Limits on short-range order in an alloy on the fcc lattice

The infinite fcc lattice consists of the integer points (x, y, z) with x + y + z even, with metric R² = x² + y² + z². A fraction θ of the sites hold solute atoms (n = 1), and the rest host atoms (n = 0). Each symmetry class of pairs has a mean P = ⟨nᵢnⱼ⟩ and a Warren–Cowley parameter α = (P − θ²)/(θ − θ²).

class | R² | example | pairs per site
1 | 2 | (0,0,0) to (1,1,0) | 6
3 | 6 | (0,0,0) to (2,1,1) | 12
5 | 10 | (0,0,0) to (3,1,0) | 12

Bound α₅ from both sides, over all arrangements with (θ, α₁, α₃) = (1/6, 0.5, 0.1), (1/5, 0.35, 0.15), (1/2, −0.3, 0.2), (1/4, −0.3, −0.15), (1/2, −0.3, −0.2), (1/4, 0, −0.2), (1/2, 0.05, −0.15), (1/4, −0.05, 0.2) or (1/5, −0.2, −0.25).

An inequality that holds in every state of a small cluster can be averaged over all the cluster's symmetry images. That makes it a linear constraint on the moments (θ, P₁, P₃, P₅) in any configuration, periodic or not. Below, a, b, c, … are the values on a cluster's sites, in order, and brackets give the classes of their pairs. Coexisting domains of periodic structures attain any weighted mean of their moments.

For (1/6, 0.5, 0.1), P = (1 + 5α)/36.
Trivially P₁ ≥ 0, so α₁ ≥ −1/5. Let I be solute atoms only at (0,0,0), with periods (2,0,0), (1,3,0), (1,0,3) (9-site cell, space group I4/mmm), with moments (1/9, 0, 0, 1/27). Let II be solute atoms only where 2x + z ≡ 0 mod 4 (4-site cell, D0₂₂ order), with moments (1/4, 0, 1/12, 0). The mixture (3/5) I + (2/5) II attains it.
On the pair a (0,0,0), b (1,1,0) [in class 1], L₁ = ⟨a(1−b)⟩ = θ − P₁ ≥ 0.
P₁ = θ − L₁ ≤ 1/6, so α₁ ≤ 1. Let III be the pure host, with moments (0, 0, 0, 0). Let IV be the pure solute, with moments (1, 1, 1, 1). The mixture (5/6) III + (1/6) IV attains it.

Now fix α₁ = 0.5, so that P₁ = 7/72.
On the centred triangle a (0,1,−1), b (−1,−1,0), c (0,0,0), d (1,0,1) [ac, bc, cd in class 1; ab, ad, bd in 3], the integer N = a+b−c+d has ⟨N⟩ = 2θ and ⟨N²⟩ = 4θ − 6P₁ + 6P₃, so N(N−1) ≥ 0 gives L₂ = θ − 3P₁ + 3P₃ ≥ 0.
P₃ = (3P₁ + L₂ − θ)/3 ≥ 1/24, so α₃ ≥ 1/10. Let V be solute atoms only at (0,0,0), (−1,1,0), (2,2,0), (−1,0,1), (2,0,2), (1,0,3), with periods (3,3,0), (3,0,3), (0,3,3) (27-site cell, space group Fm-3m), with moments (2/9, 2/27, 0, 1/27). Let VI be solute atoms only where z ≡ 0, 1 mod 4 (4-site cell, space group P4/nmm), with moments (1/2, 1/3, 1/6, 1/3). The mixture (9/16) III + (3/16) V + (1/4) VI attains it.
On (2,0,0), (1,1,0), (0,−1,1) [ab in 1; ac, bc in 3], (a+b−c)(a+b−c−1) ≥ 0 gives L₃ = θ + P₁ − 2P₃ ≥ 0.
P₃ = (θ + P₁ − L₃)/2 ≤ 19/144, so α₃ ≤ 3/4. Let VII be solute atoms only where 2x + z ≡ 0, 1 mod 4 (4-site cell, chalcopyrite-like order), with moments (1/2, 1/6, 1/3, 1/6). The mixture (35/48) III + (5/24) VII + (1/16) IV attains it.

Now fix α₃ = 0.1, so that P₁ = 7/72 and P₃ = 1/24.
On a (0,0,0), b (1,1,0), c (3,1,0), d (0,2,0) [ab, bd in 1; ad, bc in a further class 2, with R² = 4; ac, cd in 5], N = a−b+c+d has ⟨N⟩ = 2θ and ⟨N²⟩ = 4θ − 4P₁ + 4P₅, so N(N−1) ≥ 0 gives L₄ = θ − 2P₁ + 2P₅ ≥ 0.
P₅ = (2P₁ + L₄ − θ)/2 ≥ 1/72, so α₅ ≥ −1/10. Let VIII be solute atoms only where 3x + 5y − 3z ≡ 0, 2, 7, 9 mod 15 (15-site cell, space group Immm), with moments (4/15, 13/90, 1/18, 1/90). Let IX be solute atoms only where z ≡ 0, 1 mod 5 (5-site cell, space group I4/mmm), with moments (2/5, 4/15, 2/15, 1/5). The mixture (4/9) III + (5/12) VIII + (5/36) IX only reaches 1/30.
On (0,0,0), (3,1,0), (1,0,1) [ac in 1; bc in 3; ab in 5], (b+c−a)(b+c−a−1) ≥ 0 gives L₅ = θ − P₁ + P₃ − P₅ ≥ 0.
P₅ = θ − P₁ + P₃ − L₅ ≤ 1/9, so α₅ ≤ 3/5. Let X be solute atoms only where z ≡ 0 mod 3 (3-site cell, space group I4/mmm), with moments (1/3, 1/9, 0, 2/9). The mixture (5/8) III + (1/8) X + (1/4) VI attains it. These bounds on α₅ span 58% of a lone pair's range, −1/5 to 1.

For (1/5, 0.35, 0.15), P = (1 + 4α)/25, so P₁ = 12/125 and P₃ = 8/125.
Trivially P₅ ≥ 0, so α₅ ≥ −1/4. Let XI be solute atoms only at (1,1,−2), (0,−2,0), (0,0,0), (0,−1,1), (1,1,2), (0,3,3), with periods (2,0,0), (0,4,4), (0,4,−4) (32-site cell, space group P4/mmm), with moments (3/16, 1/48, 1/16, 0). Let XII be solute atoms only where x + y − z ≡ 0 mod 3 (3-site cell, space group P-3m1), with moments (1/3, 1/6, 1/12, 0). Let XIII be solute atoms only where x + y − z ≡ 0, 2 mod 8 (4-site cell, space group R-3m), with moments (1/2, 3/8, 1/4, 1/8). The mixture (753/2125) III + (432/2125) XI + (756/2125) XII + (184/2125) XIII only reaches −31/170.
On (0,0,0), (3,1,0), (0,1,1) [ac in 1; ab, bc in 5], (a−b+c)(a−b+c−1) ≥ 0 gives L₆ = θ + P₁ − 2P₅ ≥ 0.
P₅ = (θ + P₁ − L₆)/2 ≤ 37/250, so α₅ ≤ 27/40. Let XIV be solute atoms only where 3x + 2y − z ≡ 0, 1, 2, 3 mod 8 (8-site cell, space group C2/c), with moments (1/2, 5/24, 7/24, 7/24). The mixture (716/1375) III + (486/1375) X + (24/275) XIV + (53/1375) IV only reaches 141/220. These bounds on α₅ span 74% of a lone pair's range, −1/4 to 1.

For (1/2, −0.3, 0.2), P = (1 + α)/4, so P₁ = 7/40 and P₃ = 3/10.
On the sites of L₆, (a+b+c−1)(a+b+c−2) ≥ 0 gives L₇ = 1 − 3θ + P₁ + 2P₅ ≥ 0.
P₅ = (3θ + L₇ − 1 − P₁)/2 ≥ 13/80, so α₅ ≥ −7/20. Let XV be solute atoms only where y ≡ 0 mod 2 (2-site cell, L1₀ order), with moments (1/2, 1/6, 1/6, 1/6). The mixture (9/50) XV + (39/50) VII + (1/25) XIII only reaches −17/50.
On a cluster of 14 sites, optimized weights (not listed), checked on all 2¹⁴ states, give L₈ = 6 − 18θ + 23P₁ − 5P₅ ≥ 0.
P₅ = (6 − 18θ + 23P₁ − L₈)/5 ≤ 41/200, so α₅ ≤ −9/50. Let XVI be solute atoms only where 7x − z ≡ 0, 1, 3, 4, 6, 9, 11, 13, 14, 16, 19, 22 mod 24 (24-site cell, space group Pmn2₁), with moments (1/2, 13/72, 5/18, 2/9). The mixture (2/5) VII + (3/5) XVI only reaches −1/5. These bounds on α₅ span 8.5% of a lone pair's range, −1 to 1. They rule out α₅ = 0.

For (1/4, −0.3, −0.15), P = (1 + 3α)/16, so P₁ = 1/160 and P₃ = 11/320.
Trivially P₅ ≥ 0, so α₅ ≥ −1/3. Let XVII be solute atoms only at (0,0,0), with periods (2,0,0), (0,2,0), (0,0,2) (4-site cell, L1₂ order), with moments (1/4, 0, 0, 0). The mixture (1/80) III + (23/40) XVII + (3/8) II + (3/80) XII attains it.
On a (1,0,−1), b (0,1,−1), c (1,−1,0), d (0,0,0), e (2,0,0), f (−1,1,0), g (1,1,0), k (0,2,0), l (0,−1,1), m (−1,0,1), o (1,0,1), p (0,1,1), r (2,1,1), s (1,2,1), t (0,0,2), u (1,1,2), add these lines, whose means follow the arrows:
  −4(d + g + o + p) → −16θ
  4(dg + do + dp + go + gp + op) + 2(ab + ad + ag + bd + bg + cd + cl + co + df + dl + dm + eg + eo + er + fm + fp + gk + gr + gs + kp + ks + lo + mp + or + ot + ou + ps + pt + pu + tu) + ac + ae + bf + bk + ce + fk + lm + lt + mt + rs + ru + su → 96P₁
  −2(at + au + bt + bu + ck + cs + ef + em + fr + kl + ls + mr) → −24P₅
Over 2¹⁶ states the least sum is −4, so L₉ = 1 − 4θ + 24P₁ − 6P₅ ≥ 0.
P₅ = (1 − 4θ + 24P₁ − L₉)/6 ≤ 1/40, so α₅ ≤ −1/5. Let XVIII be solute atoms only at (0,0,0), (2,0,0), (−1,0,1), (1,−1,2), (1,1,2), (0,0,4), with periods (3,3,0), (3,0,3), (0,3,3) (27-site cell, space group I4/mmm), with moments (2/9, 1/81, 2/27, 5/81). Let XIX be solute atoms only at (1,1,−4), (0,0,−2), (0,−2,0), (0,0,0), (2,0,0), (0,2,0), (−1,0,1), (1,−1,2), (1,1,2), (0,2,2), (2,0,4), (0,2,4), (2,2,4), (0,1,5), (2,0,6), with periods (3,0,−3), (0,3,−3), (4,4,4) (54-site cell, space group P3₁21), with moments (5/18, 1/36, 11/108, 2/27). The mixture (81/520) XVIII + (629/1040) XVII + (87/1040) II + (81/520) XIX only reaches −43/195. These bounds on α₅ span 10% of a lone pair's range, −1/3 to 1. They rule out α₅ = 0.

For (1/2, −0.3, −0.2), P = (1 + α)/4, so P₁ = 7/40 and P₃ = 1/5.
P₅ = (3θ + L₇ − 1 − P₁)/2 ≥ 13/80, so α₅ ≥ −7/20. The mixture (39/50) XV + (9/50) VII + (1/25) XIII only reaches −17/50.
On a cluster of 16 sites, optimized weights (not listed), checked on all 2¹⁶ states, give L₁₀ = 12 − 36θ + 46P₁ + P₃ − 11P₅ ≥ 0.
P₅ = (12 − 36θ + 46P₁ + P₃ − L₁₀)/11 ≤ 9/44, so α₅ ≤ −2/11. Let XX be solute atoms only where 5y + 3z ≡ 0, 1, 2, 5, 6, 7, 11 mod 15 (15-site cell, space group C2/m), with moments (7/15, 1/6, 7/45, 11/45). Let XXI be host atoms only where 5y + 3z ≡ 0, 1, 2, 5, 6, 7, 11 mod 15 (15-site cell, space group C2/m), with moments (8/15, 7/30, 2/9, 14/45). The mixture (3/44) XX + (13/22) XV + (3/11) XVI + (3/44) XXI only reaches −7/33. These bounds on α₅ span 8.4% of a lone pair's range, −1 to 1. They rule out α₅ = 0.

For (1/4, 0, −0.2), P = (1 + 3α)/16, so P₁ = 1/16 and P₃ = 1/40.
Trivially P₅ ≥ 0, so α₅ ≥ −1/3. Let XXII be solute atoms only at (0,1,−1), (−2,0,0), (0,0,0), (−1,1,0), (3,3,0), (0,−1,1), (−1,0,1), (−2,1,1), (0,1,1), (2,3,1), (2,−1,3), (3,0,3), (2,1,3), (0,3,3), with periods (4,4,0), (4,0,4), (0,4,4) (64-site cell, space group Fm-3m), with moments (7/32, 3/32, 1/32, 0). The mixture (2/5) XXII + (9/20) XVII + (3/20) XII attains it.
On a cluster of 13 sites, optimized weights (not listed), checked on all 2¹³ states, give L₁₁ = 21θ + 36P₁ − 2P₃ − 48P₅ ≥ 0.
P₅ = (21θ + 36P₁ − 2P₃ − L₁₁)/48 ≤ 149/960, so α₅ ≤ 89/180. Let XXIII be solute atoms only where 3x − 6y − z ≡ 0, 1, 6, 7 mod 15 (15-site cell, space group P-1), with moments (4/15, 2/45, 7/90, 1/9). The mixture (369/1120) I + (123/560) XXIII + (339/800) X + (19/700) XIV only reaches 128/315. These bounds on α₅ span 62% of a lone pair's range, −1/3 to 1.

For (1/2, 0.05, −0.15), P = (1 + α)/4, so P₁ = 21/80 and P₃ = 17/80.
On a cluster of 18 sites, optimized weights (not listed), checked on all 2¹⁸ states, give L₁₂ = 3 − 9θ + 2P₁ + P₃ + 6P₅ ≥ 0.
P₅ = (9θ + L₁₂ − 3 − 2P₁ − P₃)/6 ≥ 61/480, so α₅ ≥ −59/120. The mixture (99/200) XV + (9/200) VII + (23/50) XIII only reaches −41/100.
P₅ = (θ + P₁ − L₆)/2 ≤ 61/160, so α₅ ≤ 21/40. Let XXIV be host atoms only where z ≡ 0 mod 3 (3-site cell, space group I4/mmm), with moments (2/3, 4/9, 1/3, 5/9). The mixture (3/8) X + (3/10) XIV + (3/10) XXIV + (1/40) IV only reaches 9/20. These bounds on α₅ span 51% of a lone pair's range, −1 to 1.

For (1/4, −0.05, 0.2), P = (1 + 3α)/16, so P₁ = 17/320 and P₃ = 1/10.
Trivially P₅ ≥ 0, so α₅ ≥ −1/3. The mixture (217/340) XI + (167/1360) II + (81/680) XII + (163/1360) VII only reaches −347/1530.
On a cluster of 17 sites, optimized weights (not listed), checked on all 2¹⁷ states, give L₁₃ = 21θ + 52P₁ − 32P₃ − 40P₅ ≥ 0.
P₅ = (21θ + 52P₁ − 32P₃ − L₁₃)/40 ≤ 77/640, so α₅ ≤ 37/120. Let XXV be solute atoms only where 3x − 2y − z ≡ 0 mod 7 (7-site cell, space group R-3), with moments (1/7, 0, 1/28, 1/28). The mixture (77/160) XXV + (27/320) XVIII + (15/64) XXIII + (1/5) XIV only reaches 17/72. These bounds on α₅ span 48% of a lone pair's range, −1/3 to 1.

For (1/5, −0.2, −0.25), P = (1 + 4α)/25, so P₁ = 1/125 and P₃ = 0.
Trivially P₅ ≥ 0, so α₅ ≥ −1/4. Let XXVI be solute atoms only at (0,0,0), (2,2,0), (0,−1,1), (−1,0,1), with periods (3,3,0), (3,0,3), (0,3,3) (27-site cell, space group F-43m), with moments (4/27, 1/27, 0, 0). The mixture (14/125) III + (27/125) XXVI + (84/125) XVII attains it.
On a cluster of 18 sites, optimized weights (not listed), checked on all 2¹⁸ states, give L₁₄ = 1 − 4θ + 44P₁ + 9P₃ − 12P₅ ≥ 0.
P₅ = (1 − 4θ + 44P₁ + 9P₃ − L₁₄)/12 ≤ 23/500, so α₅ ≤ 3/80. Let XXVII be solute atoms only where 3x + z ≡ 0 mod 6 (6-site cell, space group Cmmm), with moments (1/6, 0, 0, 1/36). Let XXVIII be solute atoms only where 3x + 9y − z ≡ 0, 6 mod 24 (12-site cell, space group P-1), with moments (1/6, 1/72, 0, 5/72). The mixture (3/125) XXVII + (72/125) XXVIII + (2/5) XVII only reaches 1/240. These bounds on α₅ span 23% of a lone pair's range, −1/4 to 1.

The searches whose results were kept took 10 s.